Exactly solvable pieces for the spin-1/2 Heisenberg model on a 1/6-depleted diamond lattice, J = (1, 1/2, 1)

Spins 1/2 sit on an infinite diamond lattice with 1/6 of its sites removed. Its 3D cell has five sites (A1, A2, B1, B2, C), and C(0,0,1) is C shifted by (0,0,1) cells. Each cell's eight bonds form three symmetry classes:
class 1, J₁ = 1: A1–C, A2–C(0,0,1) (making three-site paths)
class 2, J₂ = 1/2: A1–B2(0,1,0), A2–B1 (making dimers)
class 3, J₃ = 1: A1–B1, A1–B1(1,0,0), A2–B2, A2–B2(−1,0,0) (making chains)
H = Σ J Sᵢ·Sⱼ counts each bond once, with ħ = 1. Bound the ground-state energy per site, e.

Decimal bounds are rounded outwards (lower ones down, upper ones up). Gaps and percentages come from the printed numbers.

Let cₖ be the mean of ⟨S·S⟩ over class k. The classes have 2/5, 2/5 and 4/5 bonds per site, so e = (2/5)c₁ + (1/5)c₂ + (4/5)c₃. An operator inequality on a small piece, averaged over its symmetry copies, constrains c₁, c₂ and c₃ in any state. Minimizing e under such constraints gives a lower bound. A piece's sites are numbered as listed, and a sum of spins shares its letter with its quantum number.

Single bonds allow −3/4 ≤ c₁, c₂, c₃ ≤ 1/4, so e ≥ −21/20, with the optimum c = (−3/4, −3/4, −3/4).

Stars.
(a) On the three-arm star {A1, B1, C, B1(1,0,0)}, K = S₂+S₃+S₄ and T = S₁+K give S₁·K = (1/2)T(T+1) − (1/2)K(K+1) − 3/8, with minimum −5/4 at (K, T) = (3/2, 1) (next −3/4 at (1/2, 0), then 1/4 at (1/2, 1)). Its bonds 1–3 (class 1) and 1–2, 1–4 (class 3) give c₁ + 2c₃ ≥ −5/4, which the last optimum's −9/4 violates.
(b) On the four-arm star {A1, B1, C, B1(1,0,0), B2(0,1,0)}, K = S₂+S₃+S₄+S₅ and T = S₁+K give S₁·K = (1/2)T(T+1) − (1/2)K(K+1) − 3/8, with minimum −3/2 at (K, T) = (2, 3/2) (next −1 at (1, 1/2), then 0 at (0, 1/2)). Its bonds 1–3 (class 1), 1–5 (class 2) and 1–2, 1–4 (class 3) give c₁ + c₂ + 2c₃ ≥ −3/2, which the last optimum's −3 violates.
By (a) and (b), e = (1/5)(c₁ + 2c₃) + (1/5)(c₁ + c₂ + 2c₃) ≥ −1/4 − 3/10 = −11/20, now at c = (−1/2, −1/4, −3/8).

Trial states give upper bounds.
Put B1, B2 and C down and A1 and A2 up in every cell. Then 2 of 2, 2 of 2 and 4 of 4 bonds are antiparallel, so c = (−1/4, −1/4, −1/4) and e ≤ −7/20 = −0.35.
On each antiparallel bond of class 1 or 3, with i up and j down, now apply exp(−2iθ SˣᵢSʸⱼ), and write s = sin θ, u = cos θ. These gates commute, and a partner of spin S shortens a site's mean spin by u^(2S). Summing 2S over a site's partners gives m = 3 (A1, A2) and 2 (B1, B2, C). With g = uᵐ⁻¹, a gated bond's ⟨S·S⟩ is multiplied by gᵢgⱼ + s(gᵢ + gⱼ), and any other's by u^(2S) for each partner that its ends don't share:
  c₁ = −(1/4)u³ − (1/4)su − (1/4)su²
  c₂ = −(1/4)u⁵
  c₃ = −(1/4)u³ − (1/4)su − (1/4)su²
At s = 0.38, c ≈ (−0.3670, −0.1693, −0.3670) and e ≤ −0.4742.
Or isolate the two-arm star {A1, B1, C} and the bond {A2, B2}, repeated in every cell. Rotation-averaged ground states make all other bonds vanish. On {A1, B1, C}, K = S₂+S₃ and T = S₁+K give S₁·K = (1/2)T(T+1) − (1/2)K(K+1) − 3/8, with minimum −1 at (K, T) = (1, 1/2). So e ≤ (−1 − 3/4)/5 = −7/20 = −0.35.

Each row keeps the pieces above it, except in the last column. Gaps run from the exact fractions above to the −0.4742 of the gated state, relative to its magnitude.
pieces added | inequalities kept for these pieces (the strongest for each left side) | e ≥ | gap | e ≥ from these and single bonds
single bonds | 6 | −1.0500 | 121% | −1.0500
stars | 9 | −0.5500 | 16% | −0.5500
Of the inequalities kept in all rows together, seven aren't printed above, as no bound in the table needs them.

So −0.5500 ≤ e ≤ −0.4742. The gated state leaves slack 0.1490 in (a) and 0.2297 in (b). Multiplied by 1/5 and 1/5, that is 39% and 61% of the gap of 0.0758. With e ≤ −0.4742, the inequalities above force −0.629 ≤ c₂ ≤ 0.129; c₃ ≤ −0.060.

Varying J₂ alone needs no new inequality. The bound is then a broken line:
J₂ | optimal c | e ≥
0 to 1 | (−1/2, −1/4, −3/8) | −1/2 − (1/10)J₂
1 to 2 | (−1/4, −3/4, −1/4) | −3/10 − (3/10)J₂